Does a sum of classical squares stay positive?

(a) On the line, with [x, p] = i, let H be the Weyl-ordered operator with the symbol h = (x²/2 + p² − 3)² + (1/4)(x²)². Prove or refute the claim H ≥ 0, and enclose E₀, the infimum of ⟨H⟩.
(b) As in (a), with h = (x²/2 + p² − 3)² + (x²)².
(c) As in (a), with h = (x²/2 + p² − 3)² + 2(x²)².

Bounds are rounded outwards (lower ones down, upper ones up). Gaps and percentages come from the rounded numbers as printed.

(a) Expanded, h = x⁴/2 + x²p² + p⁴ − 3x² − 6p² + 9. Weyl ordering turns x²p² into px²p − 1/2. So H = p⁴ + px²p − 6p² + (1/2)x⁴ − 3x² + 17/2.

H is real, so take ψ real. Products are reduced by parts: ∫fψψ′ = −½∫f′ψ², ∫fψ′ψ″ = −½∫f′ψ′² and ∫fψψ″ = ∫(½f″ψ² − fψ′²).

The squares
  ‖ψ″ − (1/2)x²ψ + 3ψ‖² = ⟨p⁴ + px²p − 6p² + (1/4)x⁴ − 3x² + 8⟩
  (1/4)‖x²ψ‖² = ⟨(1/4)x⁴⟩
add up to ⟨H − 1/2⟩, so E₀ ≥ 1/2 = 0.5.

The state e^(−x²) has ⟨p⁴⟩ = 3, ⟨px²p⟩ = 3/4, ⟨p²⟩ = 1, ⟨x⁴⟩ = 3/16 and ⟨x²⟩ = 1/4, so E₀ ≤ 3 + 3/4 − 6 + 3/32 − 3/4 + 17/2 = 179/32 < 5.60.

The state (1 − x²)e^(−x²/2) has ⟨p⁴⟩ = 35/4, ⟨px²p⟩ = 11/4, ⟨p²⟩ = 5/2, ⟨x⁴⟩ = 19/4 and ⟨x²⟩ = 7/6, so E₀ ≤ 35/4 + 11/4 − 15 + 19/8 − 7/2 + 17/2 = 31/8 < 3.88.

So 0.50 ≤ E₀ ≤ 3.88, a gap of 149% of |E₀|. Numerically (uncertified) E₀ ≈ 2.273. On the same scale the lower bound misses it by 78%, and the upper bounds 5.60 and 3.88 by 146% and 71%. The claim holds here. It can fail: the symbol x²p² gives px²p − 1/2, whose infimum is −1/4.

(b) Expanded, h = 5x⁴/4 + x²p² + p⁴ − 3x² − 6p² + 9. So H = p⁴ + px²p − 6p² + (5/4)x⁴ − 3x² + 17/2.

The squares
  ‖ψ″ − (1/2)x²ψ + 3ψ‖² = ⟨p⁴ + px²p − 6p² + (1/4)x⁴ − 3x² + 8⟩
  ‖x²ψ‖² = ⟨x⁴⟩
add up to ⟨H − 1/2⟩, so E₀ ≥ 1/2 = 0.5.

The state e^(−x²) has ⟨p⁴⟩ = 3, ⟨px²p⟩ = 3/4, ⟨p²⟩ = 1, ⟨x⁴⟩ = 3/16 and ⟨x²⟩ = 1/4, so E₀ ≤ 3 + 3/4 − 6 + 15/64 − 3/4 + 17/2 = 367/64 < 5.74.

So 0.50 ≤ E₀ ≤ 5.74, a gap of 134% of |E₀|. Numerically (uncertified) E₀ ≈ 3.915. On the same scale the lower bound misses it by 87%, and the upper by 47%. The claim holds here.

(c) Expanded, h = 9x⁴/4 + x²p² + p⁴ − 3x² − 6p² + 9. So H = p⁴ + px²p − 6p² + (9/4)x⁴ − 3x² + 17/2.

The squares
  ‖ψ″ − (1/2)x²ψ + 3ψ‖² = ⟨p⁴ + px²p − 6p² + (1/4)x⁴ − 3x² + 8⟩
  2‖x²ψ‖² = ⟨2x⁴⟩
add up to ⟨H − 1/2⟩, so E₀ ≥ 1/2 = 0.5.

Mixing xψ′ into the squares does better:
  ‖ψ″ + (3/2)x²ψ + 2xψ′ + 2ψ‖² = ⟨p⁴ + px²p − 6p² + (9/4)x⁴ − 3x² + 3⟩
These add up to ⟨H − 11/2⟩, so E₀ ≥ 11/2 = 5.5.

The state e^(−x²) has ⟨p⁴⟩ = 3, ⟨px²p⟩ = 3/4, ⟨p²⟩ = 1, ⟨x⁴⟩ = 3/16 and ⟨x²⟩ = 1/4, so E₀ ≤ 3 + 3/4 − 6 + 27/64 − 3/4 + 17/2 = 379/64 < 5.922.

The state (1 − 2x²/5)e^(−3x²/5) has ⟨p⁴⟩ = 91/25, ⟨px²p⟩ = 35/36, ⟨p²⟩ = 11/9, ⟨x⁴⟩ = 275/1296 and ⟨x²⟩ = 25/108, so E₀ ≤ 91/25 + 35/36 − 22/3 + 275/576 − 25/36 + 17/2 = 8899/1600 < 5.562.

So 5.500 ≤ E₀ ≤ 5.562, a gap of 1.1% of |E₀|. Numerically (uncertified) E₀ ≈ 5.5000. On the same scale the lower bounds 0.500 and 5.500 miss it by 91% and under 0.001%, and the upper bounds 5.922 and 5.562 by 7.7% and 1.1%. The claim holds here.